Temple and Schur bounds for Ni₅ as an edge-capped cubane

All 5 sites are Ni²⁺ (s = 1). H = Σ J Sᵢ·Sⱼ over 8 bonds (model values, cm⁻¹):
J = 20 on 2–3, 2–4, 2–5
J = 10 on 1–5
J = 9 on 1–3
J = 8 on 1–2, 1–4, 3–4
Bound E(S), the lowest energy of total spin S, and find the ground state's spin.

Bounds are rounded outwards (lower ones down, upper ones up), and the squared elements w and the terms of Schur's sum are rounded up. Errors and differences come from the printed numbers.

With S(…) summing spins, H is H₀ = 8 S₃·S₄ + 20 S₂·S(3,4,5) + 8 S₁·S(2,3,4,5) plus V = S₁·S₃ + 2 S₁·S₅. If S(3,4), S(3,4,5) and S(2,3,4,5) have spins a, b and c, H₀ has Kambe's levels ε = 4 a(a+1) − 10 b(b+1) + 6 c(c+1) + 4 S(S+1) − 44. Piece by piece,
  S₁·S(3,5) ≥ −1×(2 + 1) = −3
  S₁·S₅ ≥ −1×(1 + 1) = −2
Pairs in several pieces get their full J: 2×1 = 2 on 1–5. So V ≥ −3 − 2 = −5.

By Weyl, a sector's nth level is at least its nth ε − 5; ρ is this bound for n = 2. Its first Kambe state has ⟨H⟩ = η ≥ E, where each bond of V adds J × projection factors × the dot product of the groups it joins. V's squared elements w to other states follow from 6j symbols, and only nonzero ones are listed. Temple gives E ≥ η − Σw/(ρ − η) if η < ρ. The Schur complement gives E ≥ L if L < ρ and Σ w/(ε − 5 − L) ≤ η − L.

S = 1, 15 multiplets: (a, b, c) = (2, 3, 2) at ε = −96, (1, 2, 1) at −76, (2, 2, 1) at −60, (0, 1, 0) at −56, …
  η = −96 + 1×(4/9)×(−3) + 2×(4/9)×(−3) = −100, and ρ = −81.
  To (1, 2, 1) at −76: w = 7/20 = 0.35
  To (2, 2, 1) at −60: w = (1 − 2×2)²×7/60 = 1.05
  To (1, 2, 2) at −52: w < 0.1167
  To (2, 2, 2) at −36: w = (1 − 2×2)²×7/180 = 0.35
  Temple: E ≥ −100 − 1.8667/19 ≥ −100.0983.
  Schur: L = −100.057 works, as 0.35/19.057 + 1.05/35.057 + 0.1167/43.057 + 0.35/59.057 ≤ 0.01837 + 0.02996 + 0.00272 + 0.00593 = 0.05698 ≤ 0.057.

S = 0, 6 multiplets: (a, b, c) = (1, 2, 1) at ε = −84, (2, 2, 1) at −68, (0, 1, 1) at −52, (1, 1, 1) at −44, …
  η = −84 + 1×(3/8)×(−2) + 2×(3/4)×(−2) = −87.75, and ρ = −73.
  To (2, 2, 1) at −68: w = 3/16 = 0.1875
  To (0, 1, 1) at −52: w < 0.5556
  To (1, 1, 1) at −44: w = (1 − 2×2)²×5/48 = 0.9375
  To (2, 1, 1) at −28: w < 0.006945
  Temple: E ≥ −87.75 − 1.687545/14.75 ≥ −87.8645.
  Schur: L = −87.805 works, as 0.1875/14.805 + 0.5556/30.805 + 0.9375/38.805 + 0.006945/54.805 ≤ 0.01267 + 0.01804 + 0.02416 + 0.00013 = 0.055 ≤ 0.055.

Diagonalization certifies −100.050585 ≤ E(1) ≤ −100.050584. Errors from that upper end, relative to η − E ≈ −100 + 100.050584 = 0.050584, with Schur and Ritz keeping the lowest Kambe states exactly:
  Weyl: ≥ −101 (1877%)
  Temple: ≥ −100.0983 (94%)
  1 state: ≥ −100.057 (13%), ≤ −100 (100%)
  2 states: ≥ −100.0543 (7.3%), ≤ −100.0158 (69%)
  3 states: ≥ −100.05091 (0.64%), ≤ −100.0430 (15%)
  5 states: ≥ −100.05087 (0.57%), ≤ −100.0452 (11%)
  9 states: ≥ −100.050587 (<0.01%), ≤ −100.050556 (0.055%)
Second-order perturbation theory, −100 − 0.35/20 − 1.05/36 − 0.1167/44 − 0.35/60 ≈ −100.0552, is too low by 9.1% of η − E.

For other spins Weyl gives E(2) ≥ −85 from (2, 3, 2), E(3) ≥ −61 from (2, 3, 2), E(4) ≥ 7 from (2, 3, 3), and no less for the rest. So S = 1 is lowest, by between −87.805 + 100.050584 = 12.245584 and −87.75 + 100.050585 = 12.300585 cm⁻¹.